15 spin-polarized fermions on Haldane's sphere at 2l = 26 with Gaussian repulsion

N = 15 spin-polarized fermions share the 27 orbitals of one Landau level on a sphere, a finite shell with l = 13. That is the value 2l = (5/3) N + 1 of Jain's ν = 3/5 state. With n_m the number of pairs of angular momentum 2l − m (m odd), and Haldane's pseudopotentials V_m as coefficients,
H = 0.475 n₁ + 0.233 n₃ + 0.117 n₅ + 0.061 n₇ + 0.033 n₉ + 0.019 n₁₁ + 0.011 n₁₃ + 0.007 n₁₅ + 0.005 n₁₇ + 0.003 n₁₉ + 0.003 n₂₁ + 0.002 n₂₃ + 0.002 n₂₅.
These are the rounded values for exp(−r²/8) in the n = 0 Landau level, with r the chord in magnetic lengths ℓ and radius √13. There is no neutralizing background. Bound the ground-state energy E.

Bounds are rounded outwards (lower ones down, upper ones up), and the certificate's constant down. Gaps come from the printed numbers.

The 13 numbers n_m ≥ 0 sum to 105. Spread evenly over the pair states they give 13.456, the mean energy of all 1.7×10⁷ states. The occupations 110000011111111000000111110 of the L_z orbitals give E ≤ 12.080. An unrestricted determinant (0.3 s) gives E ≤ 11.922. The best vector in 332,578 occupation states (46 s) gives E ≤ 11.522. Gaps to the best upper bound are given as shares of the 1.934 gained below that mean.

Minimizing ⟨H⟩ over mean n_m, under conditions that every state obeys, bounds E from below. The rank-k density multipole has the square G_k = 15 + 2 Σ R_k(m) n_m ≥ 0, where the 6j symbol in R_k(m) = 27(−1)^m{13 13 26−m; 13 13 k} makes it a polynomial in x = (26 − m)(27 − m)/364 − 1: R₁ = x, R₂ = (1092 x² + 3 x − 364)/725. The twelve holes form h_m = n_m − (1/9) w_m ≥ 0 pairs in a channel of w_m states, so n₁ ≥ 17/3, n₃ ≥ 47/9, n₅ ≥ 43/9 and so on.
With G₁ alone, the minimum 4.736 has n₇ ≈ 45.41 and n₉ ≈ 59.59, where R₁ ≈ 0.044, −0.159 and G₁ = 0. Dually, with rounded multipliers, every V_m ≥ 0.0549 + 0.1377 R₁, and Σ R_k n_m ≥ −7.5, so E ≥ 105·0.0549 − 7.5·0.1377 ≥ 4.731.
With G₁ and G₂ alone, the minimum 8.497 has n₅ ≈ 64.36, n₇ ≈ 15.01 and n₂₅ ≈ 25.63, where R₂ ≈ −0.392, −0.499, 0.984 and G₁ = G₂ = 0. Dually, again with rounded multipliers, every V_m ≥ 0.1024 + 0.2006 R₁ + 0.1007 R₂, so E ≥ 105·0.1024 − 7.5·0.3013 ≥ 8.492.
With G₁, …, G₃ alone, the minimum 10.751 has n₃ ≈ 32.75, n₅ ≈ 23.75, n₁₃ ≈ 0.767 and n₁₅ ≈ 47.74, where R₃ ≈ −0.433, −0.364, 0.441, 0.314 and G₁ = G₂ = G₃ = 0.
With G₁, …, G₄ alone, the minimum 11.149 has n₁ ≈ 0.719, n₃ ≈ 42.57, n₁₁ ≈ 38.62, n₁₃ ≈ 12.29 and n₂₅ ≈ 10.81, where R₄ ≈ −0.256, −0.338, 0.010, −0.285, 0.945 and G₁ = G₂ = G₃ = G₄ = 0.
Each row gives the bound, and the multipole that its minimum violates most, both from unrounded n_m.
conditions | E ≥ | gap | worst multipole | time
G_k, k ≤ 1 | 4.736 | 351% | G₂ = −86 | <1 ms
G_k, k ≤ 2 | 8.497 | 156% | G₃ = −84 | <1 ms
G_k, k ≤ 3 | 10.751 | 40% | G₄ = −43 | 2 ms
G_k, k ≤ 4 | 11.149 | 19% | G₁₁ = −39 | 2 ms
G_k, k ≤ 5 | 11.208 | 16% | G₁₃ = −17 | 3 ms
G_k, k ≤ 6 | 11.208 | 16% | G₁₃ = −17 | 3 ms
G_k, k ≤ 8 | 11.208 | 16% | G₁₃ = −17 | 3 ms
G_k, k ≤ 10 | 11.213 | 16% | G₁₃ = −18 | 5 ms
G_k, k ≤ 12 | 11.218 | 16% | G₁₃ = −5.6 | 8 ms
G_k, k ≤ 16 | 11.223 | 15% | all ≥ 0 | 10 ms
all G_k, holes | 11.239 | 15% | all ≥ 0 | 30 ms
Onsager's choice, subtracting the potential's own multipole expansion, gives 11.150 (gap 19%).

A rounded certificate for the full linear program subtracts
0.142 G₁ + 0.1012 G₂ + 0.0412 G₃ + 0.009 G₄ + 0.0004 G₁₄ + 0.0005 G₂₂ + 0.0171 h₁ + 0.0007 h₇ + 0.0005 h₉ + 0.0008 h₁₇ + 0.0005 h₁₉ + 0.0012 h₂₁
from H, leaving the constant −4.308634 and pair energies ≥ 0.148043. So E ≥ 105·0.148043 − 4.308634 ≥ 11.235. The best trial state's excess of 0.287 over that sits, by unrounded values, in G₃ (38%), G₂ (22%), h₁ (16%) and G₄ (16%), with the other 8% in smaller terms. The unrounded certificate, which isn't printed, proves the stronger 11.239.

For cubic O, O†O + OO† has no three-body part, so it constrains the n_m too. Its positivity for O = a†a†a† (T1: 35 blocks up to 5×5, 80 ms) gives 11.321 (gap 10%). Adding O = a†a†a (T2: 39 blocks up to 13×13, 0.2 s) gives 11.448 (gap 3.8%). In all, 11.448 ≤ E ≤ 11.522, with the lower bound from the run with T2, whose own certificate isn't printed.

The mean n_m for m ≤ 19 at each optimum, and the structure factor from all the unrounded n_m (uncertified):
m | x | spread evenly | linear program | + T1, T2 | best trial
1 | 0.79 | 15.26 | 5.67 | 8.20 | 8.40
3 | 0.52 | 14.06 | 24.06 | 19.35 | 19.80
5 | 0.27 | 12.86 | 17.22 | 14.29 | 13.25
7 | 0.04 | 11.67 | 4.33 | 10.92 | 10.21
9 | −0.16 | 10.47 | 3.89 | 9.80 | 10.34
11 | −0.34 | 9.27 | 14.34 | 9.21 | 10.23
13 | −0.50 | 8.08 | 16.22 | 8.61 | 9.02
15 | −0.64 | 6.88 | 7.33 | 7.57 | 7.24
17 | −0.75 | 5.68 | 2.11 | 6.20 | 5.62
19 | −0.85 | 4.49 | 1.67 | 4.76 | 4.36
G_k/15 for k = 1, …, 12, linear program: 0, 0, 0, 0, 0.32, 3.15, 0.56, 0.57, 0.70, 0.66, 0.002, 0.21.
+ T1, T2: 0.00, 0.03, 0.10, 0.32, 1.02, 1.16, 1.00, 0.77, 0.57, 0.42, 0.33, 0.29.
Best trial: 0.00, 0.04, 0.17, 0.34, 0.78, 1.28, 1.06, 0.76, 0.54, 0.38, 0.30, 0.27.

Adding ⟨H⟩ ≤ 11.522 and extremizing each quantity proves that every ground state has 7.66 ≤ ⟨n₁⟩ ≤ 9.93, 14.45 ≤ ⟨n₃⟩ ≤ 22.12, 8.15 ≤ ⟨G₆⟩ ≤ 29.02 and G₁ ≤ 0.561. As L(L + 1) = 182 G₁, its angular momentum is L ≤ 9, out of a possible 90.